Matching powers in a factorization for a four-term power-law potential in two dimensions

(a) A particle in two dimensions has H = −∇² + V with V = r²/4 − r + 3/r + 1/r² (ħ²/2m = 1). E₀ is its lowest energy. Choose the factorization so as to cancel as much of V as possible. Does it give E₀ exactly?
(b) As in (a), with V = r² − 2r + 3/r + 1/r².
(c) As in (a), with V = 9r²/4 − 3r + 3/r + 1/r².

Bounds are rounded outwards (lower ones down, upper ones up). Percentages come from the rounded numbers as printed.

(a) The ground state has no node, so work among radial states. Here ∇²ψ = ψ″ + ψ′/r, with weight r.

For real W(r), integrating ‖ψ′ + Wψ‖² by parts gives H = A†A + U, with A = d/dr + W and U = V + div W − W², where div W = W′ + W/r (it is enough to treat ψ that vanish near r = 0). As A†A ≥ 0, E₀ ≥ inf U, and a number lies under U if the difference can be written with no negative term. Take W = ar + b + k/r, and cancel the coefficients in U of
  r²: 1/4 − a² = 0, take a = 1/2
  r: −2ab − 1 = −b − 1 = 0, so b = −1
  1/r²: 1 − k² = 0, take k = −1

With W = r/2 − 1 − 1/r,
  div W = 1 − 1/r and W² = r²/4 − r + 2/r + 1/r²
  U = 1
is constant. A annihilates χ = exp(−∫W), and χ = r e^(r − r²/4) has finite energy. So E₀ = 1 exactly.

For comparison: take ψ = (1 + 2r)φ with φ = r⁴ e^(−2r), so that ψ′/φ = −4r + 8 + 4/r. Averaging over the normalized φ², ⟨rⁿ⁺¹⟩/⟨rⁿ⟩ = (n + 10)/4, so ⟨1/r²⟩ = 2/9, ⟨1/r⟩ = 4/9, ⟨r⟩ = 5/2, ⟨r²⟩ = 55/8, ⟨r³⟩ = 165/8 and ⟨r⁴⟩ = 2145/32. Then
  norm = ⟨4r² + 4r + 1⟩ = 55/2 + 10 + 1 = 77/2
  kinetic = ⟨16r² − 64r + 32 + 64/r + 16/r²⟩ = 110 − 160 + 32 + 256/9 + 32/9 = 14
  potential = ⟨r⁴ − 3r³ − 15r²/4 + 11r + 16 + 7/r + 1/r²⟩ = 2145/32 − 495/8 − 825/32 + 55/2 + 16 + 28/9 + 2/9 = 629/24
and E₀ ≤ (14 + 629/24)/(77/2) = 965/924 < 1.0444. That is too high by 6.9% of the zero-point energy (0.644).

(b) Take W = ar + b + k/r, and cancel the coefficients in U of
  r²: 1 − a² = 0, take a = 1
  r: −2ab − 2 = −2b − 2 = 0, so b = −1
  1/r²: 1 − k² = 0, take k = −1

With W = r − 1 − 1/r,
  div W = 2 − 1/r and W² = r² − 2r − 1 + 2/r + 1/r²
  U = 3
is constant. A annihilates χ = exp(−∫W), and χ = r e^(r − r²/2) has finite energy. So E₀ = 3 exactly.

For comparison: take ψ = (1 − r/5)φ with φ = r^(7/2) e^(−2r), so that ψ′/φ = 2r/5 − 29/10 + 7/(2r). Averaging over the normalized φ², ⟨rⁿ⁺¹⟩/⟨rⁿ⟩ = (n + 9)/4, so ⟨1/r²⟩ = 2/7, ⟨1/r⟩ = 1/2, ⟨r⟩ = 9/4, ⟨r²⟩ = 45/8, ⟨r³⟩ = 495/32 and ⟨r⁴⟩ = 1485/32. Then
  norm = ⟨r²/25 − 2r/5 + 1⟩ = 9/40 − 9/10 + 1 = 13/40
  kinetic = ⟨4r²/25 − 58r/25 + 1121/100 − 203/(10r) + 49/(4r²)⟩ = 9/10 − 261/50 + 1121/100 − 203/20 + 7/2 = 6/25
  potential = ⟨r⁴/25 − 12r³/25 + 9r²/5 − 47r/25 − 29/25 + 13/(5r) + 1/r²⟩ = 297/160 − 297/40 + 81/8 − 423/100 − 29/25 + 13/10 + 2/7 = 4211/5600
and E₀ ≤ (6/25 + 4211/5600)/(13/40) = 1111/364 < 3.0522. That is too high by 3.7% of the zero-point energy (1.40).

(c) Take W = ar + b + k/r, and cancel the coefficients in U of
  r²: 9/4 − a² = 0, take a = 3/2
  r: −2ab − 3 = −3b − 3 = 0, so b = −1
  1/r²: 1 − k² = 0, take k = −1

With W = 3r/2 − 1 − 1/r,
  div W = 3 − 1/r and W² = 9r²/4 − 3r − 2 + 2/r + 1/r²
  U = 5
is constant. A annihilates χ = exp(−∫W), and χ = r e^(r − 3r²/4) has finite energy. So E₀ = 5 exactly.

For comparison: the state ψ = r e^(−a²r²/2) has ⟨rⁿ⁺²⟩/⟨rⁿ⟩ = (n + 4)/(2a²) and ⟨r⟩ = 3√π/(4a), and kinetic energy a². So ⟨H⟩ = a² + 9/(2a²) − 9√π/(4a) + 3√π·a/2 + a², which has a minimum near a = 0.937, and a = 1 gives E₀ ≤ 1 + 9/2 − 9√π/4 + 3√π/2 + 1 = 13/2 − 3√π/4 < 5.171. That is too high by 7.8% of the zero-point energy (2.20).